Bounds on ground-state correlations in the spinless t–V model on a chain with four-rings and five sites per cell at n = 1/2

Spinless fermions move on an infinite one-dimensional lattice with sites A, B, C, D and E in each cell. Each cell's bonds, with the far end's cell offset in brackets, are of four types:
  α: A–D, B–D
  β: A–E, B–C(1)
  γ: C–D, D–E(1)
  δ: C–E
Coordination numbers are 2 for A and B, 3 for C and E, and 4 for D.

  H = Σ_bonds [−t T_ij + V q_i q_j],

with T_ij = c†_i c_j + h.c. and q_i = n_i − ½. Here t = 1 and V = 1.5. There are n = 1/2 fermions per site, or 5/2 per cell, and e is the ground-state energy per site. What can be proved about ⟨q(C0) q(D0)⟩ and ⟨T(C0,D0)⟩ and about other local means, in any ground state averaged over the translations and point symmetries of H? Sites are named by position, so B1 is site B of cell 1.

Bounds and proved ranges are rounded outwards (lower ends down, upper ends up). Percentages and ratios come from the printed numbers.

Averaging also over the particle–hole symmetry changes none of the means bounded here. The state's expectation values (moments) have the given density, and obey four more kinds of constraint. Minimizing and maximizing a mean over all symmetric moments that do so is a semidefinite program, whose dual certifies the range.

Positivity: ⟨O†O⟩ ≥ 0 for every O on one bond, and for all linear combinations of the following. Operators are taken from windows: those of radius 0 to 7, counted in bonds, around the sites C0 D0 hold 2, 7, 10, 13, 17, 20, 23 and 27 sites. The largest supplies c_i. That of radius 4 supplies n_i; c†_i c_j; c_i c_j; q_i c_j. Here a pair i, j is a bond. Adjoints are included. Positivity is also imposed for all O on the sites B0 D0 A1 C1 D1 E1. These involve 619 moments and give e ≥ −0.9212.

Energy: a ground state lies below every trial state. Uncorrelated sites, filled at random, have energy 0. A Hartree–Fock state in a doubled cell (densities that differ by up to 0.64 on equivalent sites) gives e ≤ −0.8830. Matrix-product states of bond dimension 16 and 40 give e ≤ −0.8931 and −0.8932. So the moments' energy is held below −0.8932.

Stationarity: ⟨[H, O]⟩ = 0 for every number-conserving O. A search among O of low degree gave 26 independent equations with no new moments, raising the bound to −0.9177.

Stability: the state is a ground state of H − μN for some chemical potential μ, so ⟨O†[H − μN, O]⟩ ≥ 0. This is imposed for linear combinations of one-site operators from the window of radius 4. Particle–hole symmetry allows μ = 0, so they may add or remove particles. For Hermitian O it is the sum rule ⟨[O, [H, O]]⟩ ≥ 0:
  O = q(C1) gives ⟨T(C1,D1)⟩ + ⟨T(C1,E1)⟩ + ⟨T(B0,C1)⟩ ≥ 0.

The table has the proved ranges as constraints are added, and then as some are weakened again.
constraints | ⟨q(C0) q(D0)⟩ | ⟨T(C0,D0)⟩ | seconds
single bonds and energy | −0.250 to 0.250 | −1.000 to 1.000 | <0.1
positivity and energy | −0.185 to −0.072 | 0.151 to 0.538 | 2
+ stationarity | −0.151 to −0.083 | 0.193 to 0.467 | 2
+ stability | −0.151 to −0.083 | 0.193 to 0.467 | 2
all four, with the mean-field ceiling −0.8830 | −0.157 to −0.070 | 0.140 to 0.481 | 2
no energy ceiling | −0.221 to 0.029 | −0.107 to 0.592 | 2
no energy ceiling and no stability | −0.250 to 0.250 | −0.698 to 0.704 | 2
For ⟨q(C0) q(D0)⟩, stationarity narrows the range by 40%. With no ceiling it is 3.7 times as wide, and there stability cuts 50% of the range. For ⟨T(C0,D0)⟩, stationarity narrows the range by 29%. With no ceiling it is 2.6 times as wide, and there stability cuts 50% of the range.

With all constraints, the proved ranges are these, beside uncertified values.
mean | bonds apart | proved range | best trial state | mean field
⟨T(C0,D0)⟩ | 1 | 0.193 to 0.467 | 0.357 | 0.319
⟨T(A0,D0)⟩ | 1 | 0.274 to 0.506 | 0.386 | 0.392
⟨T(C0,E0)⟩ | 1 | 0.074 to 0.427 | 0.208 | 0.261
⟨T(A0,E0)⟩ | 1 | 0.493 to 0.770 | 0.652 | 0.596
⟨q(C0) q(D0)⟩ | 1 | −0.151 to −0.083 | −0.121 | −0.126
⟨q(A0) q(D0)⟩ | 1 | −0.167 to −0.080 | −0.127 | −0.139
⟨q(C0) q(E0)⟩ | 1 | −0.157 to −0.054 | −0.106 | −0.118
⟨q(A0) q(E0)⟩ | 1 | −0.204 to −0.154 | −0.188 | −0.189
⟨q(A0) q(B0)⟩ | 2 | −0.046 to 0.156 | 0.077 | 0.099
⟨q(C0) q(E1)⟩ | 2 | −0.045 to 0.154 | 0.080 | 0.101
⟨q(D0) q(E0)⟩ | 2 | 0.039 to 0.118 | 0.084 | 0.094
⟨q(B0) q(D1)⟩ | 2 | 0.027 to 0.132 | 0.089 | 0.100
⟨q(B0) q(C0)⟩ | 2 | −0.022 to 0.145 | 0.078 | 0.100
⟨q(A0) q(C0)⟩ | 2 | 0.049 to 0.123 | 0.091 | 0.096

The ranges prove, for instance, ⟨T(A0,E0)⟩ > ⟨T(C0,D0)⟩, ⟨T(A0,E0)⟩ > ⟨T(C0,E0)⟩ and ⟨q(C0) q(D0)⟩ > ⟨q(A0) q(E0)⟩. They exclude none of the mean-field values. The energy itself is known to 2.7% of the 0.8932 gained over the uncorrelated sites: −0.9177 ≤ e ≤ −0.8932.